Onsager's bound for 180 line charges in a quartic trap

180 classical line charges (or point vortices) move in a plane, each of charge q = 1. A pair at distance r has the energy −qq′ ln r, and the trap gives each particle ρ⁴/4 + 2ρ²/2, where ρ is its distance from the centre. Enclose the lowest energy E₀.

Bounds are rounded outwards (lower ones down, upper ones up). Gaps come from the printed bounds.

Onsager's idea is to smear each charge over a disc of radius a. By Newton's theorem that can only lower the repulsions, and it adds the self-energy q²(1/8 − ½ ln a). The result is a charged fluid, whose energy is convex in its density, so it can't lie below the fluid's equilibrium.

Averaging over the disc takes ρ² to ρ² + (1/2)a² and ρ⁴ to ρ⁴ + 2a²ρ² + (1/3)a⁴. With a = 0.24 (the best in a scan by steps of 0.01), a disc in the well W = ρ⁴/4 + 1.9424ρ²/2 thus has the true trap energy plus 0.028247. In equilibrium Gauss's law puts the charge y = ρW′ = ρ⁴ + 1.9424ρ² within ρ, so the fluid runs from ρ = 0 to R = 3.53275, where y = 180. Its energy ∫ (−y ln ρ + W) dy is the rise of 0.1875ρ⁸ + 1.13307ρ⁶ + 1.41484ρ⁴ between them, less 16200 ln R, which is −13473.81 with the unrounded edges and coefficients. Correcting 180 trap energies, and removing 180 self-energies of 0.83856, gives E₀ ≥ −13629.84. These other radii do worse:
a | coefficient of ρ²/2 | outer edge | self-energy | lower bound
0.04 | 1.9984 | 3.529 | 1.7344 | −13745.7
0.14 | 1.9804 | 3.53 | 1.1081 | −13647.6
0.34 | 1.8844 | 3.537 | 0.6644 | −13645.5
0.44 | 1.8064 | 3.542 | 0.5355 | −13685.3
0.64 | 1.5904 | 3.556 | 0.3481 | −13825.5
In every row, the inner edge is 0.

The best of 53 numerical descents gives −13629.84 ≤ E₀ ≤ −13625.31. Its particles lie at these ρ:
fluid | crystal | 2a | median distance to the nearest particle
0.00–3.53 | 180 at 0.77–3.38 | 0.48 | 0.39

Overlapping discs account for 18.0% of the gap (uncertified, from unrounded values): 268 pairs within 0.48, the closest at 0.34. The rest is the smeared crystal's energy above the fluid's. Relative to Σq² = 180, the gap is 2.5%.